Weighted cluster bounds for the depleted Kondo model on the chain at n = 1

Spin-½ electrons move on an infinite one-dimensional lattice with sites A and B in each cell. Each site i of kind B also has a localized spin ½, labelled i′. Each cell's bonds, with the far end's cell offset in brackets, are A–B, B–A(1). Each site has two bonds.

  H = −Σ_bonds t T_ij + Σ_sites J_K S_i·S_i′,

with T_ij = Σ_σ (c†_iσ c_jσ + h.c.) and S_i the spin at i. Here t = 1; J_K = 0 on A; J_K = −2 on B. There is n = 1 electron per site, and e is the ground-state energy per site. How well do clusters of 2 to 6 sites, and stars, bound e from below?

Bounds are rounded outwards (lower ones down, upper ones up), and levels are rounded down unless marked “about”. Gaps and percentages come from the printed numbers.

Single bonds. Sharing each site's terms equally among its bonds writes H as a sum of two-site operators h.
  2 per cell (1 = A, 2 = B): h = −T_12 − S_2·S_2′. With N = 0 to 4 electrons the lowest levels are 0, −0.125 − 0.125√65 ≥ −1.1328, −2.0373, −0.125 − 0.125√65 ≥ −1.1328 and 0.
The minima add, so e ≥ 2 × (−2.0373)/2 = −2.0373.

Stars. Give each site its own terms and half of each of its bonds. Its neighbours then enter through a single orbital 2, with hopping ½√(Σt²).
  A: Σt² = 2 × 1², so h = −√0.5 T_12, with lowest levels 0, −0.5√2 ≥ −0.7072, −√2 ≥ −1.4143, −0.5√2 ≥ −0.7072 and 0 for N = 0 to 4.
  B: Σt² = 2 × 1², so h = −√0.5 T_12 − 2 S_1·S_1′, with lowest levels 0, −1, −1.5678, −1 and 0 for N = 0 to 4.
So e ≥ [−1.4143 − 1.5678]/2 ≥ −1.4911.

Upper bounds come from trial states. Uncorrelated sites, filled at random so as to minimize just the on-site terms, have energy −0.25. A Fermi sea among frozen local spins (a net spin of 0.25 per site) gives e ≤ −1.3126. Matrix-product states of bond dimension 16, 40 and 100 give e ≤ −1.3315, −1.3350 and −1.3354, the last with Sᶻ = 1/2 per cell. A gap is the distance from a lower bound to −1.3354, relative to the energy −0.25 + 1.3354 = 1.0854 gained over the uncorrelated sites.

Anderson's clusters. Averaging a ground state over the lattice's symmetries keeps its energy and gives equivalent terms equal means. So if a cluster operator h has the same total coefficient, for each type of term, as one cell of H, then 2e = ⟨h⟩, which is at least the lowest level λ of h over all sectors of particle number and Sᶻ. Particle–hole symmetry makes a chemical potential unnecessary. A cluster's means refer to the lowest state of h, or to a mixture if there are several. The table gives the lower bound on e when each total is shared equally, and when the shares are optimized. Sites are named by position, so B1 is site B of cell 1.
row | sites | bonds | largest sector | equal weights | optimized | gap | seconds
(a) | A0 B0 A1 | 2 | 18 | −1.4628 | −1.4628 | 12% | <0.1
(b) | A0 B0 A1 B1 | 3 | 104 | −1.5423 | −1.4628 | 12% | 0.1
(c) | A0 B0 A1 B1 A2 | 4 | 325 | −1.4174 | −1.3897 | 5.0% | 0.2
(d) | A0 B0 A1 B1 A2 B2 | 5 | 2136 | −1.4533 | −1.3896 | 5.0% | 5
With equal weights (b) and (d) each lose to some smaller cluster. Optimized, (c) with 5 sites beats every equal-weight row.

Number the sites as listed, from 1. Row (b) has bonds 12 23 34. Its optimized weights round to
  h = −T_12 − T_23 − 2 S_2·S_2′.
With 0, 1, 2, … electrons the lowest levels are about 0.00, −1.69, −2.926, −2.926, −2.926, −2.926, −2.926, −1.69, 0.00. The proved minimum gives e ≥ −2.9256/2 = −1.4628.

Row (c) has bonds 12 23 34 45. In its certificate, h is the sum over rows of the coefficient times the average of the operators.
operators | equal share | mean at equal shares (uncertified) | optimized coefficient, rounded
T_ij, total −2:
  T_12, T_45 | 1/2 | 1.53 | −0.71
  T_23, T_34 | 1/2 | 1.13 | −1.29
The terms that leave no choice add −2(S_2·S_2′ + S_4·S_4′)/2.
The levels are about 0.00, −1.11, −2.08, −2.50, −2.779, −2.779, −2.779, −2.50, −2.08, −1.11, 0.00. The proved minimum gives e ≥ −2.7794/2 = −1.3897. Equal weights let ⟨T_12⟩ exceed ⟨T_23⟩ by 0.40, and the optimum brings both to about 1.30.

Reweighting (c) gains 0.0277, or 34% of its gap at equal weights.

The gap 0.0543 of (c) splits among the terms of H by the difference of their uncertified means:
term | coefficient per site | mean in the bound | in the best trial state | part of the gap
T_ij | −1 | 1.2961 | 1.2364 | 0.060
S_i·S_i′ on B | −1 | 0.0936 | 0.0991 | −0.006

Result: −1.3896 ≤ e ≤ −1.3354, a gap of 5.0%. The lower bound comes from row (d), by a separate certificate that is not shown. The best mean-field energy found, −1.3126, is too high by 0.0228 to 0.0770.